Moment bounds for two spin-1 ions joined by a ligand at 105°

The cluster has six orbitals and eight electrons, with model parameters in eV:
- ions A and B: orbitals d₁ and d₂ at ε = −2.8; U = 4, J = 0.6
- ligand L: orbitals x and y at ε = −6; U = 4, J = 1.2
Each atom has Σ εᵢnᵢ + U Σ nᵢ↑nᵢ↓, plus Kanamori's (U − 5J/2)nᵢnⱼ − 2J Sᵢ·Sⱼ + J(c†ᵢ↑c†ᵢ↓cⱼ↓cⱼ↑ + h.c.) for each pair of its orbitals. The hopping −t Σσ (c†ᵢσ cⱼσ + h.c.) has t = 1.19 for A(d₁)–L(x); t = −1.19 for B(d₁)–L(x); t = 0.91 for A(d₁)–L(y) and B(d₁)–L(y).

E(S) is this finite model's lowest energy with total spin S, measured from −18.8 eV, the rounded minimum without hopping. Do high-degree operators on single atoms or bilinears between atoms give the better lower bound?

Bounds are rounded outwards (lower ones down, upper ones up). Gaps and percentages come from the printed numbers, and those marked ≤ are rounded up.

Writing n(s) for n electrons with spin s, the interacting atoms have these lowest energies at and near their fillings:
- A and B: 1(1/2) at −2.8; 2(0) at −2.2; 2(1) at −3.4; 3(1/2) at 0.6
- L: 2(0) at −9.2; 2(1) at −11.6; 3(1/2) at −12; 4(0) at −12

Without hopping, a lowest state has 2(1) on A, 4(0) on L and 2(1) on B, at −3.4 − 12 − 3.4. With it, numerical eigenvectors give E(0) ≤ −0.99222, E(1) ≤ −0.99100 and E(2) ≤ −0.98855. For certified lower bounds we minimize ⟨H⟩ over symmetric moments that make ⟨X†Y⟩ positive semidefinite for X and Y in one list for the whole cluster, in a state annihilated by Σnᵢ − 8, by the total Sᶻ − S and S⁺, and by operators that lead to an impossible sector. The list always has 1, c, c† and the bilinears within each atom.

One route adds the bilinears between atoms, which gives the D, Q and G conditions. The other makes each interacting atom's density matrix positive, and adds the spin-½ parts of its cubic operators c†cc and quintic ones c†c†ccc, with adjoints, in which just one orbital, a hopping one, appears an odd number of times. For example, with A's orbitals numbered in order, the commutator of c₁↑ with that atom's energy is −2.8c₁↑ + 4n₁↓c₁↑ + 2.2n₂↑c₁↑ + 2.8n₂↓c₁↑ − 0.6S⁻₂c₁↓ + 0.6c†₁↓c₂↓c₂↑. Spin dressing adds Sᶻc↑ + S⁻c↓, with an ion's spin and another atom's hopping electron.

constraints | moments for each S | seconds | E(0) ≥ | E(1) ≥ | E(2) ≥ | gap/|E(0)|
atomic density matrices | 87, 173, 173 | 0.3 | −1.333 | −1.266 | −0.9922 | 34%
those + cubic | 207, 413, 413 | 1.2 | −1.0828 | −1.0587 | −0.98856 | 9.1%
those + cubic + quintic | 487, 973, 973 | 5.7 | −1.0704 | −1.0525 | −0.98856 | 7.9%
DQG | 153, 354, 354 | 0.6 | −0.99259 | −0.99103 | −0.98856 | 0.037%
DQG + atomic density matrices | 163, 371, 371 | 1.4 | −0.99252 | −0.99103 | −0.98856 | 0.030%
both routes | 523, 1091, 1091 | 9.0 | −0.99248 | −0.99102 | −0.98856 | 0.026%
both + spin dressing | 636, 1343, 1343 | 17 | −0.99234 | −0.99102 | −0.98856 | 0.012%

For the singlet, which hopping takes down to −0.992 eV, DQG ends within 0.37 meV, while the atomic route leaves 78.18 meV. The trial states put the triplet 1.22 meV above the singlet, and the table proves at least 1.2 meV. These are some uncertified optimal moments for S = 0, each rounded on its own, where a hop is Σσ (c†c + h.c.).

mean of | first row | with cubic | DQG | last row | trial state, symmetrized
electrons in A(d₁) | 1.000 | 1.041 | 1.096 | 1.096 | 1.096
electrons in A(d₂) | 1.151 | 1.081 | 1.000 | 1.000 | 1.000
electrons in L(x) | 1.729 | 1.837 | 1.871 | 1.870 | 1.870
electrons in L(y) | 1.972 | 1.918 | 1.937 | 1.937 | 1.938
electrons in B(d₁) | 1.000 | 1.041 | 1.096 | 1.096 | 1.096
electrons in B(d₂) | 1.148 | 1.081 | 1.000 | 1.000 | 1.000
spin squared on A | 1.812 | 1.835 | 1.877 | 1.877 | 1.877
spin squared on B | 1.815 | 1.835 | 1.877 | 1.877 | 1.877
hop A(d₁)–L(x) | 0.968 | 0.589 | 0.505 | 0.506 | 0.507
hop A(d₁)–L(y) | 0.123 | 0.374 | 0.322 | 0.319 | 0.318
hop L(x)–B(d₁) | −0.968 | −0.589 | −0.505 | −0.506 | −0.507
hop L(y)–B(d₁) | 0.123 | 0.374 | 0.322 | 0.319 | 0.318
spin product of A and B | −1.701 | −1.742 | −1.807 | −1.808 | −1.808

Scaling every hopping changes the comparison as follows, leaving out S = 2 (within 1 meV throughout).

S | factor | E(S) ≤ | with cubic | gap | DQG | gap
0 | 0.25 | −0.069468 | −0.07000 | 0.77% | −0.069474 | ≤0.01%
0 | 0.5 | −0.27057 | −0.2783 | 2.9% | −0.27063 | 0.022%
0 | 2 | −3.7171 | −3.994 | 7.4% | −3.7421 | 0.67%
0 | 4 | −14.0280 | −14.0884 | 0.43% | −14.0423 | 0.10%
1 | 0.25 | −0.069466 | −0.06988 | 0.60% | −0.069467 | ≤0.01%
1 | 0.5 | −0.27051 | −0.2764 | 2.2% | −0.27052 | ≤0.01%
1 | 2 | −3.5116 | −3.835 | 9.2% | −3.5197 | 0.23%
1 | 4 | −11.5481 | −11.750 | 1.7% | −11.5551 | 0.061%